LiH³⁺ at a bond length of 1 in a trap: a lower bound from the local energy, built term by term

An electron moves around two fixed nuclei on the z axis: A, of charge 3, at z = −0.5, and B, of charge 1, at z = 0.5. Its distances are a from A, b from B and r from the origin. A harmonic trap of frequency 10 is centred on the origin. E is the ground-state energy. In atomic units, without the constant Coulomb energy between A and B,
  H = −∇²/2 + V, with V = −3/a − 1/b + 50r².
A large variational calculation gives E ≈ 6.48055 (computed). The task is to prove a lower bound without a basis set.

Use the prolate spheroidal coordinates λ = a + b and μ = a − b, and let p = λ² − μ², so that λ ≥ 1, −1 ≤ μ ≤ 1 and V = 25(−1 + λ² + μ²)/2 − 8λ/p + 4μ/p. The lowest state is unique and has no nodes, so it is a function of λ and μ. With Δ = ∇²,
  |∇λ|² = 4(λ² − 1)/p, |∇μ|² = 4(1 − μ²)/p, ∇λ·∇μ = 0, Δλ = 8λ/p, Δμ = −8μ/p.

The local energy of φ = exp(−S) is
  W = Hφ/φ = V + ΔS/2 − |∇S|²/2.
For any state ψ of this form, integration by parts gives ⟨ψ|H − W|ψ⟩ = ∫|∇ψ − ψ∇φ/φ|²/2 ≥ 0, so E ≥ inf W (Barta's inequality). Here S must be finite inside the region. It may have cusps, but no kink across a surface, which would add a delta function to W. W is concave in the coefficients of S, so optimizing them is a convex problem with one constraint for each configuration, and only a few constraints are active. Adding a multiple of f to S changes W at the rate Δf/2 − ∇S·∇f. It can raise the best bound by at most its coefficient times the sum of these rates, weighted by the active constraints' Lagrange multipliers. Limits are for ε → 0⁺. Where W diverges, the constraint is that its leading coefficient is not negative, and the rates are those of that coefficient. The rates use the printed coefficients. Multipliers and optimized values are only computed. The multipliers add up to 1, apart from those where W diverges, and negligible ones are left out. “Proved” means that W ≥ the bound, with its denominators cleared, was verified rigorously for all configurations by Bernstein subdivision. Proved bounds are rounded down, and the gaps and their percentages come from the bounds and E as printed.

Start with S = αλ + βμ, for which
  W = −2α²(λ² − 1)/p − 2β²(1 − μ²)/p + 25(−1 + λ² + μ²)/2 + 4(α − 2)λ/p + 4(1 − β)μ/p.
With β = 0.2 and α = 3.2, E ≥ 3 is proved, which leaves a gap of 3.5 to the computed E.
At the optimum, the active constraints are:
  (1) λ = 1.168, μ = −0.11 (0.53 from A): multiplier 0.98
  (2) λ = 1.17, μ = −1 (on the axis, 0.085 from A): multiplier 0.02
Constraint (2) lies on μ = −1, where
  W = −2α² + 25λ²/2 + 4(β − 1)/(λ² − 1) + 4(α − 2)λ/(λ² − 1).

Each new term comes from a scan of simple ones, with constants sized from the variational wave function. Every candidate in turn is added, with all the coefficients roughly optimized, and one is picked by how much of the gap it closes, with a penalty for a long Δf. The other candidates shown are sampled afterwards, favouring those that gain, but leaving out any that beat it or nearly tie. Pairs of the candidates shown are tried too, though some may be skipped. A pair is kept only if it looks clearly better than those tried that include the term picked and have no tiny coefficient. The search also tries dropping a term that it added earlier, or changing any constant in it. These tries are reported only when they are adopted.

Round 1. About 55 candidates are tried for a term γf, including these:
  f = ln(0.5 + λ²), Δf = (8(3λ² − 1)/(0.5 + λ²) + 16(λ² − λ⁴)/(0.5 + λ²)²)/p.
  f = ln(3 − μ²), Δf = (8(3μ² − 1)/(3 − μ²) + 16(μ⁴ − μ²)/(3 − μ²)²)/p.
  f = ln(2 − μ), Δf = (8μ/(2 − μ) − 4(1 − μ²)/(2 − μ)²)/p.
  f = 1/(5 + λ − μ), Δf = −40/((5 + λ − μ)³(λ − μ)).
  f = λμ², Δf = 8(λ − 2λμ²)/p.
  f = λμ⁴, Δf = 24λ(2μ² − 3μ⁴)/p.
  f = ln(3 + λ + μ), Δf = (8(λ − μ)/(3 + λ + μ) + 4(μ² − λ²)/(3 + λ + μ)²)/p.
With all the coefficients optimized again:
  f | rates at (1), (2) | weighted sum | best γ | bound
  ln(0.5 + λ²) | −0.26, −1.1 | −0.28 | −4.4 | 4.2
  ln(3 − μ²) | −1.0, 11 | −0.76 | −0.23 | 3.1
  ln(2 − μ) | −0.21, −3.6 | −0.28 | −2.3 | 3.5
  1/(5 + λ − μ) | 0.0094, 0.22 | 0.014 | 50 | 3.5
  λμ² | 3.5, −25 | 2.9 | 0.13 | 3.2
  λμ⁴ | 0.25, −51 | −0.78 | no gain (meaning under about 1% of what is left to gain)
  ln(3 + λ + μ) | −0.18, 3.2 | −0.11 | −3.3 | 3.2
Keep ln(0.5 + λ²), so that S = αλ + βμ + γ ln(0.5 + λ²).
With γ = −4.4, β = 0.1 and α = 9, E ≥ 4 is proved, which leaves a gap of 2.5.
At the optimum, the active constraints are:
  (1) λ = 1.077, μ = −0.11 (0.48 from A): multiplier 0.73
  (2) λ = 1.41, μ = −0.1 (0.66 from A): multiplier 0.27

Round 2. About 55 candidates are tried for a term δf, including these:
  f = ln(0.5 + μ²), Δf = (8(1 − 3μ²)/(0.5 + μ²) + 16(μ⁴ − μ²)/(0.5 + μ²)²)/p.
  f = ln(3 + μ), Δf = (4(μ² − 1)/(3 + μ)² − 8μ/(3 + μ))/p.
  f = μ²/(0.5 + μ²), Δf = (8(1 − 3μ²)/(0.5 + μ²) + 8(7μ⁴ − 5μ²)/(0.5 + μ²)² + 32(μ⁴ − μ⁶)/(0.5 + μ²)³)/p.
  f = μ⁶, Δf = 24(5μ⁴ − 7μ⁶)/p.
With all the coefficients optimized again:
  f | rates at (1), (2) | weighted sum | best δ | bound
  ln(0.5 + μ²) | 6.4, 3.8 | 5.7 | 0.34 | 5.78
  ln(3 + μ) | −0.19, −0.12 | −0.17 | −2.9 | 4.53
  μ²/(0.5 + μ²) | 5.9, 3.5 | 5.3 | 0.37 | 5.19
  μ⁶ | 0.0076, 0.0030 | 0.0064 | no gain
Keep ln(0.5 + μ²), so that S = αλ + βμ + γ ln(0.5 + λ²) + δ ln(0.5 + μ²).
With δ = 0.336, γ = −4.6, β = 0.48 and α = 9.115, E ≥ 5.76 is proved, which leaves a gap of 0.72.
At the optimum, the active constraints are:
  (1) λ = 1.078, μ = 0.24 (0.42 from B): multiplier 0.44
  (2) λ = 1.42, μ = −0.32 (0.55 from A): multiplier 0.36
  (3) λ = 1.084, μ = −0.32 (0.38 from A): multiplier 0.14
  (4) λ = 1.08, μ = −1 (on the axis, 0.040 from A): multiplier 0.06

Round 3. About 50 candidates are tried for a term ηf, including these:
  f = μ⁴/λ, Δf = 8(6μ²/λ − μ⁴/λ³ − 10μ⁴/λ)/p.
  f = μ⁶.
  f = 1/(1.3 + μ), Δf = (8μ/(1.3 + μ)² + 8(1 − μ²)/(1.3 + μ)³)/p.
  f = μ³, Δf = 24(μ − 2μ³)/p.
With all the coefficients optimized again:
  f | rates at (1), (2), (3), (4) | weighted sum | best η | bound
  μ⁴/λ | 0.91, 0.81, 1.8, −97 | −4.9 | −0.012 | 5.79
  μ⁶ | 0.15, 0.29, 0.51, −140 | −8.2 | −0.020 | 5.86
  1/(1.3 + μ) | 2.4, 1.5, 2.7, −270 | −14 | −0.011 | 5.85
  μ³ | 1.9, −1.7, −3.0, 72 | 4.1 | 0.025 | 5.83
Keep μ⁶, so that S = αλ + βμ + γ ln(0.5 + λ²) + δ ln(0.5 + μ²) + ημ⁶.
With η = −0.02, δ = 0.4, γ = −4.6, β = 0.47 and α = 9.11, E ≥ 5.84 is proved, which leaves a gap of 0.64.
At the optimum, the active constraints are:
  (1) λ = 1.08, μ = −0.4 (0.34 from A): multiplier 0.434
  (2) λ = 1.42, μ = −0.4 (0.51 from A): multiplier 0.29
  (3) λ = 1.082, μ = 0.31 (0.39 from B): multiplier 0.27
  (4) λ = 1.08, μ = −1 (on the axis, 0.040 from A): multiplier 0.006

Round 4. Try other constants in the term ln(0.5 + μ²), written as ln(k + μ²):
  k = 0.1: 4.75
  k = 0.2: 5.24
  k = 1: 6.20
  k = 3: 6.08
Keep k = 1, so that S = αλ + βμ + γ ln(0.5 + λ²) + δ ln(1 + μ²) + ημ⁶.
With η = −0.067, δ = 0.78, γ = −4.6, β = 0.45 and α = 9.08, E ≥ 6.18 is proved, which leaves a gap of 0.30.
At the optimum, the active constraints are:
  (1) λ = 1.084, μ = 0.28 (0.40 from B): multiplier 0.362
  (2) λ = 1.082, μ = −0.47 (0.31 from A): multiplier 0.35
  (3) λ = 1.429, μ = −0.47 (0.48 from A): multiplier 0.28
  (4) λ = 1.08, μ = −1 (on the axis, 0.040 from A): multiplier 0.008

Round 5. About 50 candidates are tried for a term ζf, including these:
  f = ln(1 + λ + μ), Δf = (8(λ − μ)/(1 + λ + μ) + 4(μ² − λ²)/(1 + λ + μ)²)/p.
  f = μ²/(0.2 + μ²), Δf = (8(1 − 3μ²)/(0.2 + μ²) + 8(7μ⁴ − 5μ²)/(0.2 + μ²)² + 32(μ⁴ − μ⁶)/(0.2 + μ²)³)/p.
  f = ln(3 + λ + μ).
  f = ln(2 − μ).
With all the coefficients optimized again:
  f | rates at (1), (2), (3), (4) | weighted sum | best ζ | bound
  ln(1 + λ + μ) | −1.2, 2.2, −2.8, 33 | −0.18 | no gain
  μ²/(0.2 + μ²) | −6.7, −6.7, −3.5, −6.7 | −5.8 | −0.015 | 6.264
  ln(3 + λ + μ) | −0.55, 1.2, −1.3, 12 | −0.047 | no gain
  ln(2 − μ) | 1.70, −1.26, −0.656, −8.01 | −0.073 | −3.2 | 6.407
Keep ln(2 − μ), so that S = αλ + βμ + γ ln(0.5 + λ²) + δ ln(1 + μ²) + ημ⁶ + ζ ln(2 − μ).
With ζ = −3.2, η = −0.107, δ = 0.431, γ = −4.6, β = −1.0752 and α = 9.071, E ≥ 6.405 is proved, which leaves a gap of 0.076.

So far, S = 9.071λ − 1.0752μ − 4.6 ln(0.5 + λ²) + 0.431 ln(1 + μ²) − 0.107μ⁶ − 3.2 ln(2 − μ)
gives E ≥ 6.405. The gap is 2.2% of the first one. Optimized, all the terms give 6.407, and leaving out one that was added earlier would give:
  without ln(0.5 + λ²): 4.77
  without ln(1 + μ²): 5.99
  without μ⁶: 5.57

The search went further. Those steps are left out, as each gained little or was not proved, but they did lead to a better bound. The best one proved is E ≥ 6.412, which leaves a gap of 0.069, and comes from
  S = 9.0706λ − 1.1323μ − 4.6 ln(0.5 + λ²) + 0.408 ln(1 + μ²) − 0.116μ⁶ − 3.33 ln(2 − μ) + 0.01/(1.3 + μ).